Casimir bounds for spins 1 on a gyroelongated triangular cupola

All 15 sites have spin s = 1. H = Σ J Sᵢ·Sⱼ over 33 bonds:
J = 1 on the path 1–2–…–12, 1–6, 1–7, 1–8, 1–13, 2–8, 2–9, 2–13, 3–9, 3–10, 3–14, 4–10, 4–11, 4–14, 5–11, 5–12, 5–15, 6–12, 6–15, 7–12, 13–14, 13–15, 14–15
Bound E₀, the lowest of its 1.4×10⁷ energies, by splitting H into solvable pieces.

Bounds are rounded outwards (lower ones down, upper ones up). Gaps, the slack and its shares come from the printed numbers.

If H is a sum of pieces, E₀ is at least the sum of their lowest eigenvalues. S(A) sums the spins on the sites A, so S(A)² = Σ s(s+1) + 2Σ Sᵢ·Sⱼ. Two such spins of sizes a and b, coupled to c (written a ⊗ b → c), have S(A)·S(B) = [c(c+1) − a(a+1) − b(b+1)]/2. Images are under the 6 symmetries generated by (1 2)(3 6)(4 5)(7 9)(10 12)(14 15) and (1 3 5)(2 4 6)(7 9 11)(8 10 12)(13 14 15).

Minimizing each bond, E₀ ≥ −33×1×(1 + 1) = −66. That would need S₁·S(2,6,7,8,13) = −5×2 = −10, below its minimum −6.

A star is a site with some of its neighbours. A linear program shares the couplings among stars:
  0.5 S₁·S(2,6,7,8,13) ≥ −0.5×1×(5 + 1) = −3 [6 images]
  0.5 S₇·S(1,6,8,12) ≥ −0.5×1×(4 + 1) = −2.5; likewise S₉·S(2,3,8,10) and S₁₁·S(4,5,10,12)
  0.5 S₈·S(1,2,7,9) ≥ −0.5×1×(4 + 1) = −2.5; likewise S₁₀·S(3,4,9,11) and S₁₂·S(5,6,7,11)
  0.5 S₁₃·S(1,2,14,15) ≥ −0.5×1×(4 + 1) = −2.5; likewise S₁₄·S(3,4,13,15) and S₁₅·S(5,6,13,14)
Pairs in several pieces get their full J: 2×0.5 = 1 on 1–2, 1–6, 1–7, 1–8, 1–13, 7–8, 13–14 (and pairs equivalent by symmetry). So E₀ ≥ −6×3 − 3×2.5 − 3×2.5 − 3×2.5 = −40.5. No weights do better: ⟨Sᵢ·Sⱼ⟩ = −1 on 1–2, 1–6, 1–13, 7–8; −1.5 on 1–7, 1–8, 13–14 (and images) obeys all such inequalities at this energy. But it makes S(13,14,15)² = 6 + 2×(−3×1.5) = −3, below its minimum 0.

Adding triangles:
  S₈·S(1,2,7,9) ≥ −1×(4 + 1) = −5; likewise S₁₀·S(3,4,9,11) and S₁₂·S(5,6,7,11)
  0.5 S(1,2,13)² ≥ 0; likewise S(3,4,14)² and S(5,6,15)²
  0.5 S(1,6,7)² ≥ 0; likewise S(2,3,9)² and S(4,5,11)²
  0.5 S(13,14,15)² ≥ 0
Subtract the squares' s(s+1) terms, 10.5×2 = 21. So E₀ ≥ −3×5 − 21 = −36. Bicliques such as S(1,2)·S(8,13) gain nothing.

Any state's mean energy bounds E₀ from above. A collinear state with 3, 5, 6, 8, 10, 13 down frustrates 1–2, 1–7, 2–9, 3–10, 4–11, 4–14, 5–6, 7–12, 11–12, 14–15 and gives −23×1 + 10×1 = −13. In a coupled state Sᵢ acts as gᵢS(A) (projection theorem), with g = 1 at first. Joining A to B adds the energy K times the product S(A)·S(B), where K = Σ J gᵢgⱼ over the bonds between them:
  Align S(1,12) to 2: g = 1/2.
  Align S(3,13) to 2: g = 1/2.
  Align S(4,15) to 2: g = 1/2.
  Align S(7,11) to 2: g = 1/2.
  Align S(8,10) to 2: g = 1/2.
  S(8,10) with S₉, 2 ⊗ 1 → 1: product (2 − 6 − 2)/2 = −3, K = 2×1×(1/2) = 1, energy −3; g scales by (6 − 3)/2 = 3/2 and −1/2.
  S₂ with S(3,13), 1 ⊗ 2 → 1: product (2 − 2 − 6)/2 = −3, K = 2×1×(1/2) = 1, energy −3; g scales by (2 − 3)/2 = −1/2 and 3/2.
  S(1,12) with S₆, 2 ⊗ 1 → 1: product (2 − 6 − 2)/2 = −3, K = 2×1×(1/2) = 1, energy −3; g scales by (6 − 3)/2 = 3/2 and −1/2.
  S(1,6,12) with S(8,9,10), 1 ⊗ 1 → 2: product (6 − 2 − 2)/2 = 1, K = 1×(3/4)×(3/4) = 0.5625, energy 0.5625; g scales by 1/2 and 1/2.
  S(4,15) with S₅, 2 ⊗ 1 → 1: product (2 − 6 − 2)/2 = −3, K = 2×1×(1/2) = 1, energy −3; g scales by (6 − 3)/2 = 3/2 and −1/2.
  S(1,6,8,9,10,12) with S(7,11), 2 ⊗ 2 → 0: product (0 − 6 − 6)/2 = −6, K = 5×1×(3/8)×(1/2) + 1×(−1/4)×(1/2) = 0.8125, energy −4.875.
  S(2,3,13) with S(4,5,15), 1 ⊗ 1 → 1: product (2 − 2 − 2)/2 = −1, K = 2×1×(3/4)×(3/4) = 1.125, energy −1.125; g scales by 1/2 and 1/2.
  S(2,3,4,5,13,15) with S₁₄, 1 ⊗ 1 → 0: product (0 − 2 − 2)/2 = −2, K = 4×1×(3/8) = 1.5, energy −3.
So E₀ ≤ −5×3 + 0.5625 − 4.875 − 1.125 = −20.4375, with S = 0.

method | certified E₀ | relative gap to −23.498
33 bonds | ≥ −66.000 | 181%
+ 255 stars | ≥ −40.500 | 72%
+ 16 triangles | ≥ −36.000 | 53%
+ 18 bicliques | ≥ −36.000 | 53%
+ mixtures of S(A)², S(B)², S(A)·S(B) on pairs, ≤ 6 connected sites, stars or bicliques (0.2 s) | ≥ −27.523 | 17%
SDP, ⟨O†O⟩ ≥ 0 for O linear in the spins (22 moments, <0.1 s) | ≥ −34.330 | 46%
SDP, O quadratic (996 moments, 1 s) | ≥ −24.765 | 5.4%
collinear | ≤ −13.000 | 45%
coupled | ≤ −20.437 | 13%
matrix-product state (80 multiplets kept, S = 0, 2 s) | ≤ −23.498 | 0

Uncertified ⟨Sᵢ·Sⱼ⟩, averaged over images, in the matrix-product state (coupled state in brackets): 0.139 (−0.188) on 1–2, −1.319 (−1.500) on 1–6, −0.291 (−0.063) on 1–7, −0.683 (−0.156) on 1–8, −1.005 (−0.750) on 1–13, −1.004 (−1.250) on 7–8, −0.688 (−0.688) on 13–14. The last split's slack, −23.498 + 36 = 12.502, divides among its pieces by how far their means in that state (from unrounded correlations) exceed their minima:
piece | mean | minimum | share with images
S₈·S(1,2,7,9) | −3.38 | −5 | 39%
0.5 S(1,2,13)² | 1.13 | 0 | 27%
0.5 S(1,6,7)² | 1.1 | 0 | 26%
0.5 S(13,14,15)² | 0.94 | 0 | 8%